TM gap above band 6 of a rectangular photonic crystal of square rods, with plane group p2mm

Light in the plane of an infinite crystal obeys −∇²E = (2πν)² εE, for the field perpendicular to the plane, where ν is 1 over the vacuum wavelength. The cell is spanned by perpendicular vectors of lengths 1 and 0.8. With centres in fractional coordinates, ε = 9 in squares of side 0.16 (parallel to the axes) centred at (0.2, 1/4), (0.2, 3/4), (0.8, 1/4) and (0.8, 3/4); ε = 9 in squares of side 0.12 (parallel to the axes) centred at (1/2, 0.2) and (1/2, 0.8); and ε = 1 elsewhere. Bound max ν₆(k) and min ν₇(k) over the Brillouin zone.

Bounds, including that on |k|, are rounded outwards (lower ones down, upper ones up). So are the percentages that bound gap/midgap, which come from the printed bounds on ν.

Wave vectors are listed in the reciprocal basis, so exp(2πi G·r) is periodic for integers G = (h, j), and |G|² = h² + 1.5625j². The squares fill f = 4×0.16²/0.8 ≈ 0.1280 and 2×0.12²/0.8 ≈ 0.03600 of the cell. So ε has mean 2.312 and Fourier coefficients 8 × Σ f F S, where F is the product of sin x/x at x = π × side × each Cartesian component of G, and S is the mean of exp(−2πi G·r) over the centres. These are the first few, with each entry calculated from unrounded values:

G | G² | F | S | coefficient
(1, 0) | 1 | 0.958, 0.976 | 0.309, −1 | 0.022
(0, 1) | 1.5625 | 0.935, 0.963 | 0, 0.309 | 0.086
(1, 1) | 2.5625 | 0.897, 0.941 | 0, −0.309 | −0.084
(2, 0) | 4 | 0.840, 0.908 | −0.809, 1 | −0.434
(2, 1) | 5.5625 | 0.786, 0.875 | 0, 0.309 | 0.078
(0, 2) | 6.25 | 0.757, 0.858 | −1, −0.809 | −0.975
(1, 2) | 7.25 | 0.725, 0.838 | −0.309, 0.809 | −0.034

Write [g] for a function's matrix in the kept plane waves. Ritz's method, with [ε], gives upper bounds. By Cauchy–Schwarz, multiplication by a positive g is at least the operator that is [1/g]⁻¹ on those waves and 0 on the rest. Apply that to g = c − ε, with a constant c > 9. The omitted waves then decouple and see ε = c. So replacing [ε] by c − [1/g]⁻¹ gives lower bounds, so long as each omitted wave has |k + G|² ≥ cν².

Symmetry and time reversal leave 1/4 of the zone, a quadrilateral with corners Γ = (0, 0), X = (1/2, 0), Y = (0, 1/2) and S = (1/2, 1/2). There |k| ≤ 0.801, so c = (least omitted |G| − 0.801)²/1.28², rounded down, serves up to ν = 1.28. Where a coarse search puts the edges:

waves | next G² | c | ν₆ at X | ν₇ at Γ | time
15 | 6.25 | 1.76 | ≤ 0.960, no lower bound | ≤ 1.090, no lower bound | 5 ms
47 | 18.0625 | 7.26 | ≤ 0.915, no lower bound | ≤ 1.067, no lower bound | 7 ms
133 | 55.0625 | 26.7 | [0.871, 0.889] | [1.021, 1.041] | 44 ms
353 | 140.5625 | 74.5 | [0.8834, 0.8872] | [1.0344, 1.0381] | 0.4 s

With 353 waves, the symmetry points and corners have:

k | vacuum ν² | ν₆ | ν₇
Γ | 0, 1 (×2), 25/16 (×2), 41/16 (×4) | [0.864, 0.868] | [1.034, 1.039]
X | 1/4 (×2), 29/16 (×4), 9/4 (×2) | [0.883, 0.888] | [1.086, 1.091]
Y | 0.39 (×2), 1.39 (×4), 3.52 (×2) | [0.785, 0.789] | [1.193, 1.199]
S | 0.64 (×4), 2.64 (×4) | [0.841, 0.845] | [1.183, 1.189]

The quadratic form is convex in k. So on a triangle, the top Ritz value in the centre's six lowest states is greatest at a corner, and bounds ν₆ from above. Five triangles give ν₆ ≤ 0.9100:

corners | its ν there
Γ, Y, (1/4, 1/4) | 0.9087, 0.8091, 0.8609
Γ, X, (1/4, 1/4) | 0.8852, 0.9100, 0.8686
(1/4, 1/4), Y, S | 0.8623, 0.8077, 0.8780
(1/4, 1/4), X, (1/2, 1/4) | 0.8673, 0.9046, 0.8733
(1/4, 1/4), (1/2, 1/4), S | 0.8657, 0.8736, 0.8542

For ν₇, take the lower-bound form, replace it by its tangent in k at the centre, and add a large penalty, of rank six, on its own six lowest states there. The least eigenvalue is then at most ν₇², and concave in k, so it's least at a corner. Five triangles give ν₇ ≥ 0.9984:

corners | its ν there
Γ, (0, 1/4), (1/4, 1/4) | 0.9984, 1.0885, 1.0969
Γ, X, (1/4, 1/4) | 1.0057, 1.0628, 1.0818
(0, 1/4), Y, (1/4, 1/4) | 1.0905, 1.1811, 1.0980
(1/4, 1/4), Y, S | 1.0949, 1.1741, 1.1531
(1/4, 1/4), X, S | 1.1021, 1.0288, 1.1540

Now bisect the worst cell repeatedly, each half keeping its parent's bound if that is better.

triangles | max ν₆ ≤ | min ν₇ ≥ | gap/midgap ≥ | time
2 + 2 | 0.9353 | 0.9238 | not proved | 0.2 s
5 + 5 | 0.9100 | 0.9984 | 9.2% | 0.6 s
20 + 20 | 0.8876 | 1.0337 | 15.2% | 2.8 s
80 + 80 | 0.8872 | 1.0344 | 15.3% | 12 s

So 0.8872 < ν < 1.0344 has no TM mode. Conversely ν₆ ≥ 0.8834 at X and ν₇ ≤ 1.0381 at Γ, which encloses both edges and limits the ratio to 16.2%. Before rounding, the cutoff's uncertainty in those two levels makes up nearly all of the enclosures' combined width. Those two Ritz states hold 90% and 44% of their electric energy where ε = 9.

TE modes fill this gap: band 4 runs from below 0.707 at S to above 1.048 at X.

With 147 waves and other sizes:

side | max ν₆ | min ν₇
0.13, 0.09 | [0.982, 1.027] | [1.120, 1.146]
0.15, 0.11 | [0.897, 0.928] | [1.049, 1.078]
0.17, 0.13 | [0.831, 0.855] | [0.970, 1.001]
0.19, 0.15 | [0.782, 0.802] | [0.891, 0.923]

Raising ε anywhere lowers every frequency, so 0.928 < ν < 0.97 stays free of TM modes even if each side errs independently by up to 0.01.